The best order of 6 unequal parallel dipoles on a ring

6 classical particles move on a circle of radius 1: 2 of kind A (moment q = 1), 2 of kind B (moment q = 3) and 2 of kind C (moment q = 9). A pair at chord distance r adds qq′/r³. Find the order in the ground state, and enclose its energy E₀.

Bounds, including the cost of other orders, are rounded outwards (lower ones down, upper ones up), and the closest rival's energy down and its slack up. Percentages come from the printed bounds.

Clusters first. Each pair is best off diametrically opposite, which gives AA 1 × 0.125, AB 4 × 0.375, AC 4 × 1.125, BB 1 × 1.125, BC 4 × 3.375, CC 1 × 10.125. So E₀ ≥ 30.875. The sum of a triple's three such pair energies has the minimum (certified as below) AAB 1.286 (×2), AAC 3.181 (×2), ABB 2.720 (×2), ABC 6.537 (×8), ACC 15.601 (×2), BBC 11.570 (×2), BCC 24.481 (×2). Each pair lies in 4 triples, and dividing the total by 4 gives E₀ ≥ 42.49. The 15 clusters of 4, divided by 6, give 55.73. The 6 clusters of 5, divided by 4, give 71.74.

In a fixed cyclic order a pair's angle θ stays between 0 and 2π, and with r = 2 sin(θ/2) its energy has a second derivative of at least (3/32)qq′. Under shifts δ with Σqδ = 0, the pairs' Taylor terms ½ × (3/32)qq′(δ − δ′)² add up to (39/32)Σqδ², as Σq = 26. So trial angles with net torques G (per radian) bound their whole order by E ≥ E_trial − Σ (8/39)G²/q. Take ABBCAC at 0, 45.4, 102.5, 177.1, 238.9, 300.6 degrees. For each later particle, a row gives the distance, the pair energy and the torque on that particle, each calculated from the angles.
A₁ | 0.772, 6.5251, 23.3981 | 1.56, 0.7906, 0.9517 | 1.999, 1.1261, 0.0428 | 1.742, 0.1893, −0.1603 | 0.991, 9.2498, −24.3248
B₂ | 0.956, 10.3056, 28.4116 | 1.825, 4.4423, 2.9877 | 1.986, 0.3829, −0.068 | 1.585, 6.7861, −7.839
B₃ | 1.212, 15.1663, 29.863 | 1.857, 0.4685, 0.2811 | 1.975, 3.5042, −0.8372
C₄ | 1.027, 8.3067, 20.8191 | 1.762, 14.8125, 11.9386
A₅ | 1.026, 8.3431, 20.952
particle | G | slack
A₁ | 0.0925 | 0.0018
B₂ | −0.0942 | 0.00061
B₃ | 0.0564 | 0.00022
C₄ | 0.1358 | 0.00042
A₅ | −0.0801 | 0.0013
C₆ | −0.1104 | 0.00028
The rows' pair energies sum to 17.8809 + 21.9169 + 19.139 + 23.1192 + 8.3431. The minimum for ABBCAC is therefore in [90.3944, 90.3991].

trial for ABBCAC | lower | upper | gap/E₀
equal spacing | −151 | 99 | 277%
equilibrium rounded to 5° | 63 | 92 | 32%
equilibrium rounded to 1° | 89.3 | 90.5 | 1.3%
equilibrium rounded to 0.1° | 90.3944 | 90.3991 | 0.0052%
Measured from the final upper bound, the cluster bounds leave 66%, 53%, 38% and 21%.

The closest rival, ABCABC, taken at 0, 45.8, 120.3, 180, 225.8, 300.3, has the torques 0.067, −0.091, 0.024, 0.067, −0.091, 0.024, so it can't go below its energy less its slack, 90.579 − 0.004 = 90.575. Certifying all 11 orders (up to rotation and reflection) at their equilibria, in interval arithmetic, took 0.03 s.
rank | order | spacings, each to the nearest degree | E, at least
1 | ABBCAC | 45, 57, 75, 62, 62, 59 | 90.3989
2 | ABCABC | 46, 75, 60, 46, 75, 60 | 90.579
3 | ABCBAC | 46, 75, 75, 46, 60, 60 | 90.590
4 | ABACBC | 45, 45, 59, 75, 75, 59 | 90.958
5 | AACBBC | 35, 59, 75, 58, 75, 59 | 91.042
6 | ABCACB | 44, 74, 62, 62, 74, 44 | 91.394
7 | AABCBC | 34, 44, 74, 75, 75, 58 | 92.54
8 | ABBACC | 45, 56, 45, 59, 96, 59 | 92.82
9 | ABABCC | 45, 44, 44, 73, 96, 59 | 94.01
10 | AABBCC | 34, 43, 56, 74, 95, 58 | 94.60
11 | AABCCB | 33, 43, 73, 95, 73, 43 | 96.06
The first equilibrium's energy is at most 90.3990. So 90.3989 ≤ E₀ ≤ 90.3990, and the ground state is ABBCAC. Any inequivalent order costs at least 0.18 more, about 0.20% of E₀.